A dilute three-dimensional Bose gas with one repulsive step

Spinless bosons fill space, with ħ = mass = 1 and a pair potential v(r) that is 2.25 up to r = 1 and 0 beyond. We bound the ground-state energy per particle, e, in the thermodynamic limit, at the densities n = 0.00005, n = 2×10⁻⁸, n = 10⁻¹² and n = 5×10⁻¹⁵.

Bounds on e are rounded outwards (lower ones down, upper ones up), and the gaps between them come from the printed numbers. Each k² is rounded down.

Solve ∇²f = vf outwards, with sinh(κr)/r and cosh(κr)/r, κ = √v: κ = 1.5 gives f′/f = 0.6572 at r = 1. Matching 1 − a/r gives the scattering length a = 0.6572/1.6572 = 0.3966. Energies marked * are in units of the dilute limit, 2πna. The mean field would give e* ≤ 1.892.

Dyson's lemma. If −∇²f + vf = k²f has f > 0 and f′ ≥ 0 up to R, then integrating along rays in the other particles' Voronoi cells gives H ≥ k²X/2, where X counts the particles with a neighbour within R. The others form a packing, so their share is at most √2/(nR³) (Hales), and e ≥ k²(1 − share)/2.

From above, take such an f with f′(b) just above 0, scaled to 1 from b on. Its product over pairs has e = (n/2)∫g(v − ½∇²ln f) (Jackson–Feenberg). The bracket is nonnegative, and as f ≤ 1 the pair distribution obeys g ≤ f²/(1 − h)², with h = n∫(1 − f²). So e ≤ e₂/(1 − h)², where e₂ = (n/2)∫(f′² + vf²).

Quantity | n = 0.00005 | n = 2×10⁻⁸ | n = 10⁻¹² | n = 5×10⁻¹⁵
na³ | 3.12×10⁻⁶ | 1.25×10⁻⁹ | 6.24×10⁻¹⁴ | 3.12×10⁻¹⁶
R | 38 | 530 | 15000 | 88000
k² | 0.000022 | 8×10⁻⁹ | 3.52×10⁻¹³ | 1.74×10⁻¹⁵
packed share | 0.5155 | 0.475 | 0.419 | 0.415
e* ≥ | 0.0427 | 0.0421 | 0.0410 | 0.0408
b | 15 | 200 | 5000 | 30000
h | 0.01137 | 0.000799 | 0.0000249 | 4.49×10⁻⁶
e₂* | 1.03258 | 1.00238 | 1.0001 | 1.0000
e* ≤ | 1.0565 | 1.0040 | 1.0002 | 1.0001

Cells (Lieb–Yngvason). In Neumann cells of side ℓ, keep a share η of the kinetic energy, with gap Δ = ηπ²/(2ℓ²), and turn the rest into UX, with U = (1 − η)k²/2. In the constant state |0⟩ of p particles, let q be the chance that a pair is within R, and q₀ ≤ 1 its value without walls. Then ⟨X⟩ ≥ x = p(q/q₀)(1 − (1 − q₀)^(p−1)), and counting pairs gives ⟨X²⟩/⟨X⟩ ≤ w = min(p, p(p − 1)q[2 + (p − 2)(4q₀ + (p − 3)q)]/x). Since X ≥ X|0⟩⟨0|X/⟨X⟩, the cell's energy Eₚ is at least the smaller root of E² − (Δ + Uw)E + ΔUx, and E₁ = 0. If Eₚ ≥ μp − c up to a p at which Eₚ ≥ μp, superadditivity extends that to all p, and e ≥ μ − c/(nℓ³). The tables show a few p, and their x, w and Eₚ* use unrounded inputs.

n = 0.00005: ℓ = 39, R = 13, k² = 0.000572 and η = 0.41 give Δ* = 10.7, U* = 1.35 and q = 0.1033. Take μ* = 0.3652.
p | 2 | 6 | 10
x | 0.2066 | 2.276 | 5.199
w | 2.000 | 6.000 | 10.00
Eₚ* | 0.2271 | 1.953 | 3.656
Eₚ* − μ*p | −0.5033 | −0.2382 | 0.004
The worst of all p ≤ 10 is p = 2, so e* ≥ 0.3652 − 0.5033/2.96595, which certifies 0.195.

n = 2×10⁻⁸: ℓ = 700, R = 120, k² = 6.92×10⁻⁷ and η = 0.24 give Δ* = 48.5, U* = 5.28 and q = 0.01727. Take μ* = 0.7886.
p | 2 | 3 | 7 | 13 | 19
x | 0.03453 | 0.1025 | 0.6880 | 2.402 | 4.956
w | 2.000 | 2.107 | 2.917 | 5.414 | 9.688
Eₚ* | 0.1500 | 0.4433 | 2.886 | 9.035 | 14.99
Eₚ* − μ*p | −1.4272 | −1.9225 | −2.6342 | −1.2168 | 0.0066
The worst of all p ≤ 19 is p = 7, so e* ≥ 0.7886 − 2.6342/6.86, which certifies 0.404.

n = 10⁻¹²: ℓ = 29000, R = 2800, k² = 5.42×10⁻¹¹ and η = 0.099 give Δ* = 233, U* = 9.80 and q = 0.003374. Take μ* = 1.324.
p | 2 | 12 | 25 | 48 | 71
x | 0.006748 | 0.4371 | 1.939 | 6.988 | 14.76
w | 2.000 | 2.501 | 4.233 | 10.54 | 21.44
Eₚ* | 0.06101 | 3.936 | 17.21 | 57.16 | 97.59
Eₚ* − μ*p | −2.58699 | −11.952 | −15.89 | −6.392 | 3.586
The worst of all p ≤ 71 is p = 25, so e* ≥ 1.324 − 15.89/24.389, which certifies 0.672.

n = 5×10⁻¹⁵: ℓ = 200000, R = 14000, k² = 4.33×10⁻¹³ and η = 0.063 give Δ* = 624, U* = 16.3 and q = 0.001326. Take μ* = 1.509.
p | 2 | 19 | 39 | 93 | 147
x | 0.002653 | 0.4481 | 1.914 | 10.64 | 25.69
w | 2.000 | 2.489 | 4.086 | 14.28 | 33.82
Eₚ* | 0.04105 | 6.923 | 29.42 | 153.8 | 297.7
Eₚ* − μ*p | −2.97695 | −21.748 | −29.431 | 13.463 | 75.877
The worst of all p ≤ 147 is p = 39, so e* ≥ 1.509 − 29.431/40, which certifies 0.773.

Result | n = 0.00005 | n = 2×10⁻⁸ | n = 10⁻¹² | n = 5×10⁻¹⁵
e* ≥, cells reoptimized for Temple's Ux(Δ − Uw)/(Δ − Ux) | 0.170 | 0.377 | 0.665 | 0.770
best gap/upper bound | 82% | 60% | 33% | 23%